The best order of 8 unequal line charges on a ring

8 classical particles move on a circle of radius 1: 2 of kind A (charge q = 1), 1 of kind B (charge q = 3), 4 of kind C (charge q = 4) and 1 of kind D (charge q = 9). A pair at chord distance r adds −qq′ ln r. Find the order in the ground state, and enclose its energy E₀.

Bounds, including the cost of other orders, are rounded outwards (lower ones down, upper ones up), and the closest rival's energy down and its slack up. Percentages come from the printed bounds.

Clusters first. Each pair is best off diametrically opposite, which gives AA 1 × (−0.6931), AB 2 × (−2.0794), AC 8 × (−2.7726), AD 2 × (−6.2383), BC 4 × (−8.3178), BD 1 × (−18.715), CC 6 × (−11.0904), CD 4 × (−24.9533). So E₀ ≥ −257.86. The sum of a triple's three such pair energies has the minimum (certified as below) AAB −4.038 (×1), AAC −5.306 (×4), AAD −11.878 (×1), ABC −11.170 (×8), ABD −24.071 (×2), ACC −14.266 (×12), ACD −30.378 (×8), BCC −22.065 (×6), BCD −42.941 (×4), CCC −26.367 (×4), CCD −49.763 (×6). Each pair lies in 6 triples, and dividing the total by 6 gives E₀ ≥ −216.18. The 70 clusters of 4, divided by 15, give −188.14. The 56 clusters of 5, divided by 20, give −167.62.

In a fixed cyclic order a pair's angle θ stays between 0 and 2π, and with r = 2 sin(θ/2) its energy has a second derivative of at least (1/4)qq′. Under shifts δ with Σqδ = 0, the pairs' Taylor terms ½ × (1/4)qq′(δ − δ′)² add up to (15/4)Σqδ², as Σq = 30. So trial angles with net torques G (per radian) bound their whole order by E ≥ E_trial − Σ (1/15)G²/q. Take ABCCCCAD at 0, 28.3, 72, 120.9, 169.8, 219.1, 252.6, 306.6 degrees. For each later particle, a row gives the distance, the pair energy and the torque on that particle, each calculated from the angles.
A₁ | 0.489, 2.146653, 5.9498 | 1.176, −0.647014, 2.7528 | 1.74, −2.215199, 1.1339 | 1.992, −2.756722, 0.1785 | 1.885, −2.535074, −0.7102 | 1.612, −0.477387, −0.3673 | 0.899, 0.961875, −8.9473
B₂ | 0.744, 3.542832, 14.9632 | 1.446, −4.425068, 5.7337 | 1.888, −7.627348, 2.0953 | 1.991, −8.264391, −0.5672 | 1.852, −1.849446, −0.6106 | 1.308, −7.252822, −15.6123
C₃ | 0.828, 3.023778, 17.5951 | 1.507, −6.563281, 6.9788 | 1.918, −10.421649, 2.3621 | 2, −2.772534, −0.0105 | 1.777, −20.702105, −9.2905
C₄ | 0.828, 3.023778, 17.5951 | 1.512, −6.611831, 6.9298 | 1.825, −2.406221, 0.8967 | 1.998, −24.908744, −0.8961
C₅ | 0.834, 2.901507, 17.4333 | 1.323, −1.11847, 2.2686 | 1.86, −22.3321, 7.1267
C₆ | 0.576, 2.203865, 6.6453 | 1.383, −11.673862, 18.803
A₇ | 0.908, 0.868786, 8.8317
particle | G | slack
A₁ | 0.0098 | 6.40×10⁻⁶
B₂ | −0.0523 | 6.08×10⁻⁵
C₃ | 0.081 | 0.000109
C₄ | −0.0628 | 6.57×10⁻⁵
C₅ | 0.0191 | 6.08×10⁻⁶
C₆ | −0.0005 | 4.17×10⁻⁹
A₇ | −0.0095 | 6.02×10⁻⁶
D₈ | 0.0152 | 1.71×10⁻⁶
The rows' pair energies sum to −5.522868 − 25.876243 − 37.435791 − 30.903018 − 20.549063 − 9.469997 + 0.868786. The minimum for ABCCCCAD is therefore in [−128.88845, −128.88819].

trial for ABCCCCAD | lower | upper | gap/(Σ_pairs qq′)
equal spacing | −132.8 | −126.8 | 1.6%
equilibrium rounded to 5° | −129.30 | −128.70 | 0.16%
equilibrium rounded to 1° | −128.896 | −128.884 | 0.0032%
equilibrium rounded to 0.1° | −128.88845 | −128.88819 | 7.0×10⁻⁵%
Here Σ_pairs qq′ = 372. Measured from the final upper bound, the cluster bounds leave 35%, 23%, 16% and 10%.

The closest rival, ACBCCCAD, taken at 0, 33.3, 77, 120.5, 169.2, 218.5, 252, 306, has the torques −0.012, 0.018, 0.027, −0.084, 0.052, −0.027, −0.017, 0.044, so it can't go below its energy less its slack, −128.8745 − 0.0003 = −128.8748. Certifying all 54 orders (up to rotation and reflection) at their equilibria, in interval arithmetic, took 0.2 s. The table has the lowest 14 and the highest two.
rank | order | spacings, each to the nearest degree | E, at least
1 | ABCCCCAD | 28, 44, 49, 49, 49, 33, 54, 53 | −128.88827
2 | ACBCCCAD | 33, 44, 43, 49, 49, 33, 54, 54 | −128.8746
3 | ACCBCCAD | 33, 49, 43, 43, 49, 33, 54, 54 | −128.8694
4 | ACACCCBD | 33, 32, 31, 49, 49, 45, 68, 54 | −128.8218
5 | AACCCCBD | 17, 31, 49, 49, 49, 45, 68, 53 | −128.8169
6 | ACBDACCC | 31, 44, 68, 54, 33, 49, 49, 31 | −128.8146
7 | ACCACCBD | 33, 49, 31, 31, 49, 45, 68, 54 | −128.8132
8 | ABDACCCC | 27, 67, 54, 33, 49, 49, 49, 31 | −128.8132
9 | ABCCCACD | 28, 44, 49, 49, 32, 32, 73, 53 | −128.773
10 | ACBCCACD | 33, 44, 43, 48, 32, 32, 73, 54 | −128.758
11 | ACACCBCD | 33, 32, 31, 48, 44, 44, 74, 54 | −128.753
12 | ABCCACCD | 28, 44, 48, 31, 31, 50, 74, 53 | −128.752
13 | ACBCCADC | 31, 43, 43, 49, 33, 54, 73, 32 | −128.750
14 | AACCCBCD | 17, 31, 49, 49, 44, 44, 73, 53 | −128.749
53 | AABCDCCC | 15, 25, 44, 73, 74, 50, 48, 30 | −128.481
54 | AABCCDCC | 15, 25, 43, 50, 74, 74, 49, 30 | −128.464
The first equilibrium's energy is at most −128.88826. So −128.88827 ≤ E₀ ≤ −128.88826, and the ground state is ABCCCCAD. Any inequivalent order costs at least 0.013 more, about 0.0035% of Σ_pairs qq′.